The Jordan–Wigner solution of a cluster–Ising model on a pentagon

Each site has a spin ½ with Pauli matrices X, Y, Z, and a string is a product of these. Enclose the lowest eigenvalue E₀ of
  (a) H = 2X₁Z₂X₃ + 2X₂Z₃X₄ + 2X₃Z₄X₅ + 2X₁X₄Z₅ + 2Z₁X₂X₅ − 3Y₁Y₂ − 3Y₂Y₃ − 3Y₃Y₄ − 3Y₄Y₅ − 3Y₁Y₅
  (b) H = −X₁Z₂X₃ − X₂Z₃X₄ − X₃Z₄X₅ − X₁X₄Z₅ − Z₁X₂X₅ + 2Y₁Y₂ + 2Y₂Y₃ + 2Y₃Y₄ + 2Y₄Y₅ + 2Y₁Y₅

Bounds, including intermediate ones, are rounded outwards (lower ones down, upper ones up). Percentages come from the rounded numbers as printed.

(a) Let aⱼ = Z₁⋯Zⱼ₋₁Xⱼ and bⱼ = Z₁⋯Zⱼ₋₁Yⱼ, which all anticommute and square to 1. The parity Π = Z₁Z₂Z₃Z₄Z₅ commutes with H. Then X₁Z₂X₃ = ia₃b₁, X₂Z₃X₄ = ia₄b₂, X₃Z₄X₅ = ia₅b₃, X₁X₄Z₅ = −ia₁b₄Π, Z₁X₂X₅ = −ia₂b₅Π, Y₁Y₂ = ia₁b₂, Y₂Y₃ = ia₂b₃, Y₃Y₄ = ia₃b₄, Y₄Y₅ = ia₄b₅, Y₁Y₅ = −ia₅b₁Π. So H = Σ Mⱼₖ iaⱼbₖ in each sector. Rotating the a's and the b's separately makes M diagonal, so the levels are Σ ±ε over its singular values ε. The level −Σε has Π = sign det M, and each change of a sign flips Π.

For Π = 1, M = [[0, −3, 0, −2, 0], [0, 0, −3, 0, −2], [2, 0, 0, −3, 0], [0, 2, 0, 0, −3], [3, 0, 2, 0, 0]] and MMᵀ = [[13, 0, 6, −6, 0], [0, 13, 0, 6, −6], [6, 0, 13, 0, 6], [−6, 6, 0, 13, 0], [0, −6, 6, 0, 13]], with characteristic polynomial x⁵ − 65x⁴ + 1510x³ − 14950x² + 58025x − 75625 = (x − 25)(x² − 20x + 55)². Its roots x = ε² give
  ε² = 25, so ε = 5
  ε² = 10 − 3√5, so 1.814 < ε < 1.815, twice
  ε² = 10 + 3√5, so 4.087 < ε < 4.088, twice
As det M = 275, no mode need be excited. The lowest level is at least −1.815 − 1.815 − 4.088 − 4.088 − 5 = −16.806 and at most −16.802.

For Π = −1, M = [[0, −3, 0, 2, 0], [0, 0, −3, 0, 2], [2, 0, 0, −3, 0], [0, 2, 0, 0, −3], [−3, 0, 2, 0, 0]] and MMᵀ = [[13, 0, −6, −6, 0], [0, 13, 0, −6, −6], [−6, 0, 13, 0, −6], [−6, −6, 0, 13, 0], [0, −6, −6, 0, 13]], with characteristic polynomial x⁵ − 65x⁴ + 1510x³ − 14950x² + 58025x − 44521 = (x − 1)(x² − 32x + 211)². Its roots x = ε² give
  ε² = 1, so ε = 1
  ε² = 16 − 3√5, so 3.048 < ε < 3.049, twice
  ε² = 16 + 3√5, so 4.765 < ε < 4.766, twice
As det M = −211, no mode need be excited. The lowest level is at least −1 − 3.049 − 3.049 − 4.766 − 4.766 = −16.63 and at most −16.626.

So −16.806 ≤ E₀ ≤ −16.802, and the ground state has Π = 1. The term-by-term bound, −25, is 49% deeper than this lower bound.

(b) For Π = 1, M = [[0, 2, 0, 1, 0], [0, 0, 2, 0, 1], [−1, 0, 0, 2, 0], [0, −1, 0, 0, 2], [−2, 0, −1, 0, 0]] and MMᵀ = [[5, 0, 2, −2, 0], [0, 5, 0, 2, −2], [2, 0, 5, 0, 2], [−2, 2, 0, 5, 0], [0, −2, 2, 0, 5]], with characteristic polynomial x⁵ − 25x⁴ + 230x³ − 950x² + 1705x − 1089 = (x − 9)(x² − 8x + 11)². Its roots x = ε² give
  ε² = 9, so ε = 3
  ε² = 4 − √5, so 1.328 < ε < 1.329, twice
  ε² = 4 + √5, so 2.497 < ε < 2.498, twice
As det M = −33, the lowest mode must be excited. The lowest level is at least −1.329 − 2.498 − 2.498 − 3 + 1.328 = −7.997 and at most −7.993.

For Π = −1, M = [[0, 2, 0, −1, 0], [0, 0, 2, 0, −1], [−1, 0, 0, 2, 0], [0, −1, 0, 0, 2], [2, 0, −1, 0, 0]] and MMᵀ = [[5, 0, −2, −2, 0], [0, 5, 0, −2, −2], [−2, 0, 5, 0, −2], [−2, −2, 0, 5, 0], [0, −2, −2, 0, 5]], with characteristic polynomial x⁵ − 25x⁴ + 230x³ − 950x² + 1705x − 961 = (x − 1)(x² − 12x + 31)². Its roots x = ε² give
  ε² = 1, so ε = 1
  ε² = 6 − √5, so 1.94 < ε < 1.941, twice
  ε² = 6 + √5, so 2.869 < ε < 2.87, twice
As det M = 31, the lowest mode must be excited. The lowest level is at least −1.941 − 1.941 − 2.87 − 2.87 + 1 = −8.622 and at most −8.618.

So −8.622 ≤ E₀ ≤ −8.618, and the ground state has Π = −1. The term-by-term bound, −15, is 74% deeper than this lower bound.